Weighted clusters for the spin-1/2 Heisenberg model in a field on a bond-depleted square lattice, J = (1, 1, 0.6), h = 1.5

Spins 1/2 sit on an infinite square lattice with 1/6 of its bonds removed. Its 2D cell has three sites (A, B1, B2), and B1(1,0) is B1 shifted by (1,0) cells. Each cell's five bonds form three symmetry classes:
class 1, J₁ = 1: A–B1, A–B2 (making three-site paths)
class 2, J₂ = 1: A–B1(1,0), A–B2(−1,0) (making three-site paths)
class 3, J₃ = 0.6: B1–B2(−1,1) (making dimers)
H = Σ J Sᵢ·Sⱼ − h Σ Sᶻᵢ counts each bond once, with h = 1.5 and ħ = 1. Bound the ground-state energy per site, e.

Bounds are rounded outwards (lower ones down, upper ones up), and the levels in the term-by-term sum down. Gaps and percentages come from the printed numbers.

Let c₁, c₂, c₃ be the means of ⟨S·S⟩ over each class and m(A), m(B) those of ⟨Sᶻ⟩ over each letter's sites. Then e = (2/3)c₁ + (2/3)c₂ + 0.2 c₃ − 0.5 m(A) − m(B). Let each bond take the field 0.375 |J| from an A site and (15/26)|J| from a B site. One bond splits by its total Sᶻ, with levels −0.25 ± √(0.5² + (21/208)²), −47/208, 151/208 in classes 1 and 2; −0.45, 0.15, −51/260, 129/260 in class 3. Term by term, e ≥ −(4/3) × 0.7601 − (1/3) × 0.45 > −1.1635.

Any state bounds e from above. These repeat a unit along the given cell vectors, perhaps with commuting or disjoint gates on top, so that interval arithmetic can evaluate them on the infinite lattice.
optimized unit | repeated by | e ≤
six unentangled spins | (1,0) (1,−2) | −0.5897
six spins with 10 commuting gates exp(−iθSᶻSᶻ), one a bond, in local axes | (1,0) (1,−2) | −0.6812
one 15-site cluster | (3,−1) (2,1) | −0.6888
two 12-site clusters joined by six 4-site gates | (4,0) (1,−2) | −0.7046

For Anderson's cluster bound, spread one cell's total couplings, 2 for c₁, 2 for c₂, 0.6 for c₃, −1.5 for m(A) and −3 for m(B), over the matching terms in a cluster, to make an operator W. Averaged over its symmetry copies, ⟨W⟩ = 3e in the ground state, so e ≥ λ/3 for its lowest eigenvalue λ. The weights can be tuned, and other terms added with weights that cancel over equivalent places, since neither changes that average. These are six of 50 clusters tried with tuned weights, each the best trade-off of bound and simplicity in its size range, except V, picked as a weaker contrast:
I, B1 with its three neighbours and two further sites: B1, A(−1,0), A, B2(−1,1), B2(−1,0), B1(−1,0)
II, a class-1 bond with its five neighbours and one further site: A, B1, A(−1,0), B2(−1,0), B1(1,0), B2(−1,1), B2, A(1,0)
III, a square with its six neighbours: A, B1, A(−1,0), B2(−1,0), B1(0,−1), B2(−1,1), B1(1,0), B2(−2,0), B2, B1(−1,0)
IV, a square with its six neighbours and two further sites: A, B1, A(−1,0), B2(−1,0), B1(0,−1), B2(−1,1), B1(1,0), B2(−2,0), B2, B1(−1,0), A(1,0), A(−2,0)
V, a hexagon with six of its eight neighbours: A, B1, B2(−1,1), A(0,1), B2(0,1), B1(1,0), A(1,0), A(−1,1), B2, B1(0,1), A(−1,0), A(1,1)
VI, a square with its six neighbours and four further sites: A, B1, A(−1,0), B2(−1,0), B1(0,−1), B2(−1,1), B1(1,0), B2(−2,0), B2, B1(−1,0), A(1,0), A(−2,0), A(0,−1), A(−1,1)

The table has certified lower bounds on e, with the number of free weights in brackets. The gap is from a row's best bound to the best trial state's energy, relative to that energy's magnitude, 0.7046.
cluster | sites | bonds by class | equal weights | tuned weights | added pair terms | added three-site terms | gap | seconds
I | 6 | 3+2+1 | −0.8559 | −0.7655 (7) | −0.7643 (13) | −0.7636 (22) | 8.4% | 0.2
II | 8 | 4+4+1 | −0.7820 | −0.7394 (12) | −0.7373 (34) | −0.7362 (109) | 4.5% | 3
III | 10 | 4+4+2 | −0.7892 | −0.7301 (5) | −0.7294 (13) | −0.7278 (31) | 3.3% | 2
IV | 12 | 6+6+2 | −0.7650 | −0.7255 (8) | −0.7245 (26) | −0.7239 (93) | 2.7% | 18
V | 12 | 6+6+2 | −0.7755 | −0.7420 (8) | −0.7339 (26) | −0.7303 (88) | 3.6% | 10
VI | 14 | 8+6+2 | −0.7860 | −0.7239 (10) | −0.7205 (36) | not run | 2.3% | 29
On VI, tuned weights close 76% of the gap from −0.7860 and added pair terms 4.2%. The 10 sites of III beat the 12 of V by 0.0025.

Number the sites of IV from 1 to 12. Each row's terms share its weight evenly.
for | terms | equal weight | mean in a ground state of that W | tuned weight
c₁ | 1–2, 3–4 | 2/3 | −0.395 | 1.239
c₁ | 1–9, 3–10 | 2/3 | −0.275 | 0.585
c₁ | 7–11, 8–12 | 2/3 | −0.464 | 0.176
c₂ | 1–4, 2–3 | 2/3 | −0.395 | 1.238
c₂ | 1–7, 3–8 | 2/3 | −0.275 | 0.587
c₂ | 9–11, 10–12 | 2/3 | −0.464 | 0.175
c₃ | 2–6, 4–5 | 0.6 | −0.055 | 0.6
m(A) | 1, 3 | −0.75 | −0.056 | −1.314
m(A) | 11, 12 | −0.75 | −0.080 | −0.186
m(B) | 2, 4 | −0.75 | 0.167 | −1.936
m(B) | 5, 6 | −0.75 | 0.454 | −0.352
m(B) | 7, 8 | −0.75 | 0.257 | −0.358
m(B) | 9, 10 | −0.75 | 0.257 | −0.354
Equal weights let m(B) be 0.167 on site 2 but 0.454 on the equivalent site 5. Tuning gives these two terms the weights −0.97 and −0.18, and both means become 0.332 in a mixture of the tuned W's lowest states. For total Sᶻ = 0, 1, 2, 3, 4, W's lowest levels are −2.0689, −2.1375, −2.1763, −2.1762, −2.1544, and no other sector goes below the least of them. With these rounded weights, interval Cholesky factorization proves W ≥ −2.1763, so e ≥ −0.7255.

The best lower bound is the table's entry for VI with added pair terms, whose certificate isn't printed. So −0.7205 ≤ e ≤ −0.7046, which is 0.1149 to 0.1308 below the unentangled state's −0.5897. Diagonalizing 12 sites with periods (2,0) (1,−2) gives an uncertified −0.7307, which the lower bound rules out for the infinite lattice.
uncertified mean | optimum of cluster VI | best trial state | difference × coefficient in e
c₁ | −0.3388 | −0.3446 | −0.0039
c₂ | −0.3441 | −0.3446 | −0.0003
c₃ | −0.0042 | 0.0983 | 0.0205
m(A) | −0.1305 | −0.1951 | 0.0323
m(B) | 0.3296 | 0.3624 | −0.0328
The last column adds up to 0.0158, which differs from cluster VI's gap of 0.0159 owing to rounding.

Retuning cluster IV, without added terms, at other values of h gives these bounds, beside some of its uncertified means:
h | e ≥ | m(A) | m(B)
0 | −0.5694 | 0.00 | 0.00
0.5 | −0.5827 | −0.03 | 0.12
1 | −0.6408 | −0.14 | 0.31
2 | −0.8272 | 0.03 | 0.35
2.5 | −0.9627 | 0.17 | 0.39
3.5 | −1.3667 | 0.50 | 0.50
Used as a trial state at another h, the original ground state has energy e + (−(1/3)m(A) − (2/3)m(B))(h − 1.5), which can't be below that row's bound. Since e ≤ −0.7046, h = 2 gives (1/3)m(A) + (2/3)m(B) ≤ (−0.8272 + 0.7046)/(−0.5) ≤ 0.246 and h = 1 gives (1/3)m(A) + (2/3)m(B) ≥ (−0.6408 + 0.7046)/0.5 ≥ 0.127.